Gap of a frustration-free condensate with 4 modes

N bosons with annihilators a, b, c, d have the Hamiltonian H/N, where H = B₁†B₁ + B₂†B₂ + B₃†B₃ + B₄†B₄ + B₅†B₅ and
B₁ = ac − 2ad
B₂ = ac − 2b²
B₃ = ad − b²
B₄ = bc − 2bd
B₅ = c² − 2cd
Bound the least nonzero level Δ as N → ∞.

All bounds are rounded outwards (lower ones down, upper ones up).

H is a sum of positive terms hᵢⱼ, one for each pair of particles. On monomials in the creation operators it acts by differentiation, and is an integer matrix. It conserves n(b) + 2n(c) + 2n(d). Two particles: H = [[2,−2,−4], [−2,5,−2], [−2,−1,10]] on ac,ad,b²; H = [[1,−2], [−2,4]] on bc,bd; H = [[2,−2], [−4,4]] on c²,cd; and H = 0 on any other pair. So a pair term has norm 11.

Upper bounds. A condensate φ on which every B vanishes has zero energy. Move one boson to an eigenvector of the weighted sum of ∇B∇Bᵀ/|φ|². That state is an eigenstate of H/N up to an error of order 1/√N, so each nonzero eigenvalue x is at least Δ. A search for condensates with low x gave these examples. By amplitudes a:b:c:d,
1:0:0:0 has [[0,0,0,0], [0,0,0,0], [0,0,2,−2], [0,0,−2,5]], x²(x − 1)(x − 6) = 0, so Δ ≤ 1.
0:0:0:1 has [[5,0,0,0], [0,4,0,0], [0,0,4,0], [0,0,0,0]], x(x − 4)²(x − 5) = 0, so Δ ≤ 4.
0:0:2:1 has [[5,0,0,0], [0,0,0,0], [0,0,4,−8], [0,0,−8,16]]/5, x²(x − 1)(x − 4) = 0, so Δ ≤ 1.
1:4:32:16 has [[1280,−640,32,16], [−640,320,−16,−8], [32,−16,1042,−2082], [16,−8,−2082,4165]]/1297, x²(1297x − 1601)(1297x − 5206) = 0, so Δ ≤ 1.235.
1:1:2:1 has [[5,−10,2,1], [−10,20,−4,−2], [2,−4,7,−12], [1,−2,−12,25]]/7, x²(7x − 26)(7x − 31) = 0, so Δ ≤ 26/7.
1:2:8:4 has [[80,−80,8,4], [−80,80,−8,−4], [8,−8,70,−138], [4,−4,−138,277]]/85, x²(85x − 161)(85x − 346) = 0, so Δ ≤ 161/85.

Lower bounds. H² sums products of pair terms that coincide (≥ 0), share one particle (T) or are disjoint (R ≥ 0). If T + tR ≥ κH for n particles and some fixed t, averaging over the n-subsets of N particles gives T + tR(n − 3)/(N − 3) ≥ κH(N − 2)/(n − 2). For large N the left side is at most H², so Δ ≥ κ/(n − 2). For n = 3, κ is the least generalized eigenvalue away from the zero mode. On the classes of connected states on which H acts:
a²c,a²d,ab²: H = [[4,−4,−4], [−4,10,−2], [−4,−2,10]], T = [[16,−28,−4], [−28,58,−2], [−4,−2,10]], (κ − 1)(κ − 6) = 0, κ = 1
abc,abd,b³: H = [[3,−4,−12], [−4,9,−6], [−2,−1,30]], T = [[28,−16,−240], [−16,52,−120], [−40,−20,600]], (11κ − 60)(κ − 20) = 0, κ = 60/11
ac²,acd,ad²,b²c,b²d: H = [[6,−4,0,−4,0], [−8,11,−4,−2,−4], [0,−2,10,0,−2], [−4,−1,0,12,−4], [0,−2,−2,−4,18]], T = [[40,−42,16,−20,32], [−84,100,−56,24,−56], [16,−28,50,12,−26], [−20,12,12,58,−96], [32,−28,−26,−96,202]], (κ − 1)(139κ³ − 3461κ² + 24940κ − 44668) = 0, κ = 1
bc²,bcd,bd²: H = [[4,−4,0], [−8,9,−4], [0,−2,8]], T = [[26,−30,16], [−60,72,−48], [16,−24,32]], 2κ² − 21κ + 36 = 0, κ = (21 − 3√17)/4
c³,c²d,cd²: H = [[6,−4,0], [−12,10,−4], [0,−4,8]], T = [[48,−40,16], [−120,104,−48], [48,−48,32]], κ² − 12κ + 16 = 0, κ = 6 − 2√5
So Δ ≥ 1.

Lower bounds on Δ as n grows. Knabe's version uses only the n-particle gap ε and the pair term's norm, and the other columns are κ/(n − 2):
n | largest matrix | gap ε of H ≥ | Knabe (ε − 11)/(n − 2) | t = 0 | t = 1 | t = 100 | seconds
3 | 5 | 7.298 | none | 1 | 1 | 1 | 0.05
4 | 7 | 9.642 | none | 1 | 1 | 1 | 0.07
5 | 9 | 12.31 | 0.436 | 1 | 1 | 1 | 0.08
7 | 15 | 16 | 1 | 1 | 1 | 1 | 0.1
10 | 26 | 19 | 1 | 1 | 1 | 1 | 0.2
15 | 51 | 24 | 1 | 1 | 1 | 1 | 0.8
25 | 126 | 34 | 1 | 1 | 1 | 1 | 13

So Δ = 1 exactly. A worst state (uncertified) at n = 25, t = 100 has mean composition 95:2:2:1%, against 100:0:0:0% for the nearest tied best condensate above.